13 repelling beads joined by 15 springs

Classical beads a to m move in a plane. Each of the springs ab, bc, cd, ci, de, dk, ef, ek, fg, fi, gh, ij, jk, jl, lm has the energy r²/2, and each of the 78 pairs of beads adds 1/r², r being their distance. Springs can cross. Enclose the lowest energy E₀.

Bounds are rounded outwards (lower ones down, upper ones up), the best c down, and energies in other dimensions up. Unless stated otherwise, gaps come from the printed bounds.

For any w > 0, 1/r² ≥ m(w) − wr²/2 with m = √(2w), and equality at w = 2/r⁴. Giving each pair a weight w leaves Σ m(w) plus a quadratic form in the positions, with the matrix Ω = L − L(w), where L is the springs' graph Laplacian and L(w) that of the weights. So Ω ⪰ 0 proves E₀ ≥ Σ m(w).

Equal weights. The degrees are 1, 2, 3, 3, 3, 3, 2, 1, 3, 3, 3, 2, 1, and det(λ − L) = λ(λ⁴ − 10λ³ + 32λ² − 35λ + 7)²(λ⁴ − 10λ³ + 32λ² − 38λ + 13). Its lowest nonzero root, 0.2547, must cover the eigenvalue 13w of L(w), so w = 0.01959 (rounded down) and E₀ ≥ 15.43.

Paths. There are 15, 21, 18, 15, 6, 3 pairs at graph distances D = 1, 2, 3, 4, 5, 6. Try w = c/D⁴. By Cauchy–Schwarz a pair's r² is at most D times the sum of r² along a shortest path, so it loads each spring there by c/D³, shared equally among such paths. The loads, divided by c, are
ci fi ij: 1 + 4/8 + 5/27 + 6/64 + 4/125 + 2/216 = 1.8202
bc fg jl: 1 + 3/8 + 6/27 + 6/64 + 4/125 + 2/216 = 1.7322
cd ef jk: 1 + 4/8 + 3/27 + 2/64 = 1.6424
de dk ek: 1 + 2/8 + 2/27 + 2/64 = 1.3553
ab gh lm: 1 + 1/8 + 2/27 + 4/64 + 2/125 + 2/216 = 1.2868
Loads up to 1 keep Ω ⪰ 0, so c ≈ 0.5494. The unrounded c gives m ≈ 1.0482, 0.2621, 0.1165, 0.0655, 0.0419, 0.0291 and E₀ ≥ 24.64. Testing Ω directly allows c = 0.6495, for 26.79.

Free weights. E is convex in the Gram matrix of the beads, so its minimum in 12 dimensions is easy to find, and its unrounded distances give the best w, here rounded down.
pairs | D | r | w | m | r in 2D
ab gh lm | 1 | 1.263 | 0.786 | 1.2538 | 1.26–1.27
bc fg jl | 1 | 1.401 | 0.519 | 1.0188 | 1.39–1.42
cd ef jk | 1 | 1.410 | 0.506 | 1.0060 | 1.38–1.70
ci fi ij | 1 | 1.480 | 0.416 | 0.9121 | 1.14–2.08
de dk ek | 1 | 1.289 | 0.724 | 1.2033 | 1.15–1.33
ac fh jm | 2 | 2.663 | 0.0397 | 0.2818 | 2.65–2.69
bd eg kl | 2 | 2.588 | 0.0445 | 0.2983 | 2.40–3.10
bi gi il | 2 | 2.746 | 0.0351 | 0.2650 | 2.40–3.47
ce ck df dj ej fk | 2 | 2.262 | 0.0764 | 0.3909 | 1.26–2.81
cf cj fj | 2 | 2.427 | 0.0576 | 0.3394 | 1.89–3.09
di ei ik | 2 | 1.878 | 0.16 | 0.5657 | 1.15–2.29
ad eh km | 3 | 3.777 | 0.00982 | 0.1401 | 3.53–4.37
ai hi im | 3 | 3.971 | 0.00804 | 0.1268 | 3.61–4.72
be bk dg dl el gk | 3 | 3.581 | 0.0121 | 0.1556 | 2.68–4.20
bf bj cg cl fl gj | 3 | 3.674 | 0.0109 | 0.1476 | 3.00–4.51
ae ak dh dm em hk | 4 | 4.808 | 0.00374 | 0.0865 | 3.94–5.45
af aj ch cm fm hj | 4 | 4.873 | 0.00354 | 0.0841 | 4.17–5.77
bg bl gl | 4 | 4.755 | 0.00391 | 0.0884 | 3.81–5.90
ag al bh bm gm hl | 5 | 5.851 | 0.0017 | 0.0583 | 4.78–7.15
ah am hm | 6 | 6.863 | 0.000901 | 0.0424 | 5.59–8.40
Ω has the diagonal 0.137, 0.558, 1.222, 0.647, 0.647, 1.222, 0.558, 0.137, 1.143, 1.222, 0.647, 0.558, 0.137, and exact elimination finds only the positive pivots 0.137, 0.223, 0.425, 0.282, 0.500, 0.769, 0.279, 0.001, 0.109, 0.149, 0.01, 0.009. So E₀ ≥ 28.16. Weights of 14 digits (0.02 s) give 28.18, and with the best of 150 descents in 2D,
28.18 ≤ E₀ ≤ 29.96.

Relative to the upper bound, the gap is 48% with equal weights, 18% with paths, 11% with the best c and 5.9% with free weights. The relaxed optimum spans 3 dimensions (numerically), with Σx² = 38.6, 38.6, 6.96 along its principal axes. The trial has Σx² = 60.7, 28.4. Of the gap, from unrounded values, 12.1% is the quadratic form Ω, and the tangents lose 87.9%, led by the rows of ce (23.3%), ci (19.8%) and di (19.6%). The best energies found in 1D (66.27) and in 3D (28.19) obey the same bound.